The 1sσ level of KF²⁷⁺ at R = 0.12 bohr

An electron in ℝ³ has H = −½Δ − 19/r_A − 9/r_B in atomic units, with A and B fixed 0.12 apart. In ξ = (r_A+r_B)/0.12 and η = (r_B−r_A)/0.12, 1sσ has axial angular momentum m = 0, no node in ξ and no node in η. We enclose the 1sσ eigenvalue E.

Bounds are rounded outwards (lower ones down, upper ones up). Gaps and percentages come from the printed numbers, unless stated otherwise.

At R = 0 the level is the 1s state of charge 28, at −392. At large R, 1sσ becomes A's n = 1 parabolic state with n₁ = 0, n₂ = 0, at −361/2. The multipole series −361/2 − 9/R estimates −255.5, without proof.

With E = −(1250/9)p², 2r_Ar_B(H−E) splits into
X = −∂(ξ²−1)∂ + p²(ξ²−1) − 3.36ξ on ξ > 1 and Y = −∂(1−η²)∂ + p²(1−η²) − 1.2η on |η| < 1.
Let α be X's lowest eigenvalue, and β Y's lowest. Both grow with p, and they cancel at the p of 1sσ. So any p and λ with α ≥ λ ≥ −β prove E ≥ −(1250/9)p², and the reverse inequalities prove the reverse.

For a lower bound take p = 1.37 and λ = −0.86, and put ν = 3.36/2p = 168/137 and x = 2.74(ξ−1). Expand in Laguerre functions, f = e^(−x/2) Σ cₖLₖ(x). X is the diagonal 5.48(k+1/2) − ν(ν−1) − 3.36, plus D†D with D = x d/dx + x/2 − 31/137. D†D is a sum of squares that link neighbouring k. Dropping the squares that reach k ≥ 2 can only lower X + 0.86. It leaves a diagonal tail ≥ 10.9 and this form, exact in the proof and rounded here:
−0.03748c₀² + 5.443c₁² + (0.2263c₀ + c₁)².
Gaussian elimination, here and below on the exact form, gives the pivots 0.0137 (c₀), 2.71 (c₁). Each negative one counts an eigenvalue under λ, and with no negative pivot, α ≥ −0.86.

On series Σ (2l+1)uₗPₗ(η) of Legendre polynomials, Y − 0.86 has the form Σ [(2l+1)(l²+l−2.06)uₗ² + 1.2(l+1)(uₗ−uₗ₊₁)² + 1.8769(l+1)(l+2)(uₗ−uₗ₊₂)²/(2l+3)]. Dropping the squares that reach l ≥ 4 leaves a tail ≥ 17.94 and this symmetric 4×4 band matrix:
l | diagonal | to l+1 | to l+2 | pivot
0 | 0.3913 | −1.2 | −1.251 | 0.391
1 | 5.672 | −2.4 | −2.252 | 1.99
2 | 26.95 | −3.6 | – | 3.42
3 | 75.43 | – | – | 39.7
With no negative pivot, β ≥ 0.86 and E ≥ −(1250/9)(1.37)² ≥ −260.7.

For an upper bound keep every square, but set the coefficients with k ≥ 2 or l ≥ 4 to zero, which can only raise α and β. At p = 1.36, λ = −0.87 and ν = 21/17, X + 0.87 gives
−0.06066c₀² + 5.379c₁² + (0.2353c₀ + c₁)² + (−0.7647c₁)²,
which is about −0.0053 at (c₀, c₁) = (1, 0), so α < −0.87. Y − 0.87 gives Σ [(2l+1)(l²+l−2.07)uₗ² + 1.2(l+1)(uₗ−uₗ₊₁)² + 1.8496(l+1)(l+2)(uₗ−uₗ₊₂)²/(2l+3)], which is about −53 at (u₀, u₁, u₂, u₃) = (100, 24, 6, 1). So β < 0.87 and E < −256.8.

Keeping N Laguerre and L Legendre terms, and tuning p, gives these bounds on E. The spreads are the distances between the two bounds on α, and on β, at the true p.
N | L | α spread | β spread | lower | upper | gap/(−E) | time
0 | 0 | – | – | −667 | none | – | 6 ms
2 | 2 | 0.0007 | 1 | −453 | −250 | 79% | 6 ms
2 | 4 | 0.0007 | 0.01 | −259.5 | −258.3 | 0.46% | 6 ms
2 | 6 | 0.0007 | 8×10⁻⁶ | −258.480 | −258.419 | 0.024% | 7 ms
3 | 6 | 3×10⁻⁵ | 8×10⁻⁶ | −258.4353 | −258.4318 | 0.0014% | 6 ms
4 | 8 | 2×10⁻⁶ | 1×10⁻⁹ | −258.43273 | −258.43252 | 8.1×10⁻⁵% | 6 ms
5 | 8 | 3×10⁻⁷ | 1×10⁻⁹ | −258.432594 | −258.432572 | 8.5×10⁻⁶% | 7 ms
The first row, with no squares, solves 2p + 1.68/p − 2.8224/p² = 4.56. With long cuts but one whole group of squares omitted, the bound is −434 without p²(1−η²) (68% too low), −337 without 1.2(1−η) (30% too low) and −262.1 without D†D (1.4% too low). The estimate −255.5 was 1.1% too high.

Uncertified, the eigenfunctions of X and Y for 1sσ have ⟨ξ⟩ = 1.392, ⟨ξ²⟩ = 2.089, ⟨η⟩ = 0.460 and ⟨η²⟩ = 0.450. So ⟨1/r_A⟩ = (50/3)(1.392 + 0.460)/(2.089 − 0.450) = 18.8, ⟨1/r_B⟩ = (50/3)(1.392 − 0.460)/(2.089 − 0.450) = 9.48. Their unrounded values give ⟨−½Δ⟩ = 185 and, by the virial theorem, dE/dR = 614.

Changing the number of ξ nodes from 0, cuts that reach a gap of 0.01% before rounding give:
level | ξ, η nodes | p | N | L | E
1sσ | 0, 0 | 1.4 | 3 | 6 | [−258.44, −258.43]
2sσ | 1, 0 | 0.75 | 4 | 5 | [−77.876, −77.868]
3sσ | 2, 0 | 0.52 | 6 | 4 | [−37.210, −37.207]
4sσ | 3, 0 | 0.40 | 11 | 4 | [−21.738, −21.737]
5sσ | 4, 0 | 0.32 | 20 | 4 | [−14.240, −14.239]
Written as −784/(2(n−δ)²), their midpoints have the quantum defects δ ≈ −0.232, −0.244, −0.246, −0.247 and −0.247.